Lattice gas on the cubic lattice of linked octahedra, with a hard core, V₂, V₃ and V₄

The infinite cubic lattice of linked octahedra consists of the integer points (x, y, z) with exactly two coordinates divisible by 3, with metric R² = x² + y² + z². Each site has an occupation n = 0 or 1, and H = Σ V nᵢnⱼ, counting each pair once, with couplings labelled by symmetry class. No two particles may form a pair of class 1.

class | R² | example | pairs per site
1 | 1 | (1,0,0) to (2,0,0) | 1/2
2 | 2 | (1,0,0) to (0,1,0) | 2
3 | 4 | (−1,0,0) to (1,0,0) | 1/2
4 | 5 | (2,0,0) to (0,1,0) | 4

Bound the least energy per site E₀ at each density θ from 0 to close packing, for (V₂, V₃, V₄) = (3, −1, −2), (5, −3, 1) and (3, 2, 1).

With spatial averages θ = ⟨n⟩ and P = ⟨nᵢnⱼ⟩, the energy per site is E = 2V₂P₂ + (1/2)V₃P₃ + 4V₄P₄. An inequality that holds in every state of a small cluster can be averaged over all the cluster's symmetry images. That makes it a linear constraint on these moments in any configuration, periodic or not. Below, a, b, c, … are the values on a cluster's sites, in order, and brackets give the classes of their pairs. Coexisting domains of two structures attain the chord between their points (θ, E). Kanamori's method proves a chord to be E₀ by writing E minus the chord as a sum of nonnegative terms.

For (3, −1, −2), E = 6P₂ − (1/2)P₃ − 8P₄. A search of periodic cells suggests these structures, with moments (θ, P₂, P₃, P₄):
I: the empty lattice; (0, 0, 0, 0); E = 0
II: particles only at (0,0,−1), (2,0,0), (0,0,1), (1,0,3), with periods (3,3,0), (3,0,3), (0,3,3) (12-site cell, space group I4/mcm); (1/3, 0, 1/3, 1/6); E = −3/2
III: particles only where x + y + 3z ≡ 0, 1, 5 mod 6 (12-site cell, space group I4/mmm); (1/2, 1/6, 1/2, 1/3); E = −23/12

On the pair a (−1,0,0), b (1,0,0) [in class 3], L₁ = ⟨a(1−b)⟩ = θ − P₃ ≥ 0.
On the triangle a (2,0,0), b (0,1,0), c (0,0,1) [bc in class 2; ab, ac in 4], the integer N = b+c−a has ⟨N⟩ = θ and ⟨N²⟩ = 3θ + 2P₂ − 4P₄, so N(N−1) ≥ 0 gives L₂ = θ + P₂ − 2P₄ ≥ 0.
Chord I–II is exact, as E + (9/2)θ = (1/2)L₁ + 4L₂ + 2P₂ ≥ 0.
On (1,0,0), (0,1,0), (0,0,1) [all pairs in class 2], (a+b+c−1)(a+b+c−2) ≥ 0 gives L₃ = 1 − 3θ + 3P₂ ≥ 0.
Chord II–III is exact, as E − (−(5/2)θ − 2/3) = (1/2)L₁ + 4L₂ + (2/3)L₃ ≥ 0.
On (1,0,0), (2,0,0) [excluded], L₄ = ⟨(1−a)(1−b)⟩ = 1 − 2θ ≥ 0.
Also 1/2 − θ = (1/2)L₄, so III is close-packed.

So at chemical potential μ the ground state has θ = 1/3 for −9/2 < μ < −5/2. A linear program at fixed θ also bounds E₀, starting from the range that the one-site moment leaves each term alone (Fréchet's inequalities). The table gives its bound at the θ of II and III as larger clusters are admitted, and the worst gap there, relative to |E| = 23/12 of III.

θ | 1/3 | 1/2 | gap
each term alone (Fréchet) | −17/6 | −17/4 | 122%
plus L on ≤ 2 sites | −17/6 | −17/4 | 122%
plus L on ≤ 3 sites | −3/2 | −23/12 | 0

For (5, −3, 1), E = 10P₂ − (3/2)P₃ + 4P₄. The candidates are:
I: θ = 0, E = 0
IV: particles only at (0,0,−1), (3,1,0), (1,3,0), (0,0,1), (2,0,3), (0,2,3), with periods (3,3,3), (3,−3,3), (−3,3,3) (24-site cell, space group Im-3m); (1/4, 0, 1/4, 0); E = −3/8
II: θ = 1/3, E = 1/6
V: particles only at (0,0,−1), (0,−1,0), (0,1,0), (3,2,0), (1,3,0), (0,0,1), (3,0,1), (0,3,2), (2,0,3), (0,1,3), with periods (3,3,3), (3,−3,3), (−3,3,3) (24-site cell, space group Immm); (5/12, 1/12, 5/12, 5/24); E = 25/24
VI: particles only at (0,0,−1), (0,3,−1), (0,−1,0), (3,−1,0), (2,0,0), (4,0,0), (0,1,0), (3,1,0), (2,3,0), (4,3,0), (0,0,1), (0,3,1), (3,3,2), (0,−1,3), (3,−1,3), (2,0,3), (4,0,3), (0,1,3), (3,1,3), (−1,3,3), (1,3,3), (3,3,4), with periods (6,0,0), (0,6,0), (0,0,6) (48-site cell, space group Pmmm); (11/24, 1/8, 11/24, 1/4); E = 25/16
III: θ = 1/2, E = 9/4

Chord I–IV is exact, as E + (3/2)θ = (3/2)L₁ + 10P₂ + 4P₄ ≥ 0.
On the tetrahedron a (1,0,0), b (2,0,0), c (0,1,0), d (0,0,1) [ab excluded; ac, ad, cd in 2; bc, bd in 4], N = a+b+c+d has ⟨N⟩ = 4θ and ⟨N²⟩ = 4θ + 6P₂ + 4P₄, so (N−1)(N−2) ≥ 0 gives L₅ = 1 − 4θ + 3P₂ + 2P₄ ≥ 0.
Chord IV–II is exact, as E − ((13/2)θ − 2) = (3/2)L₁ + 2L₅ + 4P₂ ≥ 0.
Chord II–V is exact, as E − ((21/2)θ − 10/3) = (3/2)L₁ + (4/3)L₃ + 2L₅ ≥ 0.
On (1,0,0), (2,0,0), (0,1,0) [ab excluded; ac in 2; bc in 4], (a+b+c−1)(a+b+c−2) ≥ 0 gives L₆ = 1 − 3θ + P₂ + P₄ ≥ 0.
Chord V–VI is not proved: E − ((25/2)θ − 38/9) = (3/2)L₁ + (14/9)L₃ + (4/3)L₅ + (4/3)L₆ ≥ 0 falls 1/18 short, at moments (4/9, 1/9, 4/9, 2/9) for which no structure was found.
Chord VI–III is exact, as E − ((33/2)θ − 6) = (3/2)L₁ + 2L₃ + 4L₆ ≥ 0.
So θ = 1/4 for −3/2 < μ < 13/2 and θ = 1/3 for 13/2 < μ < 21/2. This leaves out the structures next to an unproved chord. At θ = 1/2 the linear program's bound, with Fréchet's inequalities always kept, drops from 9/4 to 23/12 without L₆. No other single L matters there.

For (3, 2, 1), E = 6P₂ + P₃ + 4P₄. The candidates are:
I: θ = 0, E = 0
VII: particles only where z ≡ 2 mod 3 (6-site cell, space group P4mm); (1/6, 0, 0, 0); E = 0
IV: θ = 1/4, E = 1/4
VIII: particles only where y − z ≡ 1 mod 3 (6-site cell, space group Amm2); (1/3, 1/12, 0, 1/12); E = 5/6
IX: particles only at (0,0,−1), (2,0,0), (0,0,1), (1,0,3), (0,1,3), with periods (3,0,0), (0,3,0), (0,0,6) (12-site cell, space group Pm); (5/12, 1/8, 1/6, 1/6); E = 19/12
X: particles only where x − y + z ≡ 1 mod 3 (6-site cell, space group R3m); (1/2, 1/4, 0, 1/4); E = 5/2

Chord I–VII is exact, as E = 6P₂ + P₃ + 4P₄ ≥ 0.
On a (0,0,−1), b (0,−1,0), c (1,0,0), d (2,0,0), e (0,1,0), f (0,0,1) [cd excluded; ab, ac, ae, bc, bf, ce, cf, ef in 2; af, be in 3; ad, bd, de, df in 4], N = a+b+c+d+e+f has ⟨N⟩ = 6θ and ⟨N²⟩ = 6θ + 16P₂ + 4P₃ + 8P₄, so (N−1)(N−2) ≥ 0 gives L₇ = 1 − 6θ + 8P₂ + 2P₃ + 4P₄ ≥ 0.
Chord VII–IV is exact, as E − (3θ − 1/2) = (1/2)L₇ + 2P₂ + 2P₄ ≥ 0.
On the sites of L₇, N = a+b+2c+2d+e+f has ⟨N⟩ = 8θ and ⟨N²⟩ = 12θ + 24P₂ + 4P₃ + 16P₄, so (N−2)(N−3) ≥ 0 gives L₈ = 3 − 14θ + 12P₂ + 2P₃ + 8P₄ ≥ 0.
Chord IV–VIII is exact, as E − (7θ − 3/2) = (1/2)L₈ ≥ 0.
On a (0,0,−1), b (0,−1,0), c (−1,0,0), d (1,0,0), e (2,0,0), f (0,1,0), g (0,2,0), k (0,0,1), l (0,0,2), add these lines, whose means follow the arrows:
  −4(e + g + l) − 5(a + b + c) − 9(d + f + k) → −54θ
  5(df + dk + fk) + 3(ad + af + bd + bk + cf + ck) + ab + ac + bc → 36P₂
  2(ak + bf + cd) → 6P₃
  2(ae + ag + be + bl + cg + cl + dg + dl + ef + ek + fl + gk) → 24P₄
Over 216 allowed states the least sum is −13, so L₉ = 13 − 54θ + 36P₂ + 6P₃ + 24P₄ ≥ 0.
Chord VIII–IX is exact, as E − (9θ − 13/6) = (1/6)L₉ ≥ 0.
On the sites of L₇, N = a+b+2c+2d+e+f has ⟨N⟩ = 8θ and ⟨N²⟩ = 12θ + 24P₂ + 4P₃ + 16P₄, so (N−3)(N−4) ≥ 0 gives L₁₀ = 3 − 11θ + 6P₂ + P₃ + 4P₄ ≥ 0.
Chord IX–X is exact, as E − (11θ − 3) = L₁₀ ≥ 0.
So θ = 1/6 for 0 < μ < 3, θ = 1/4 for 3 < μ < 7, θ = 1/3 for 7 < μ < 9 and θ = 5/12 for 9 < μ < 11. At θ = 1/2 the linear program's bound drops from 5/2 to 7/3 without L₁₀. No other single L matters there.

The searches whose results were kept took 0.8 s.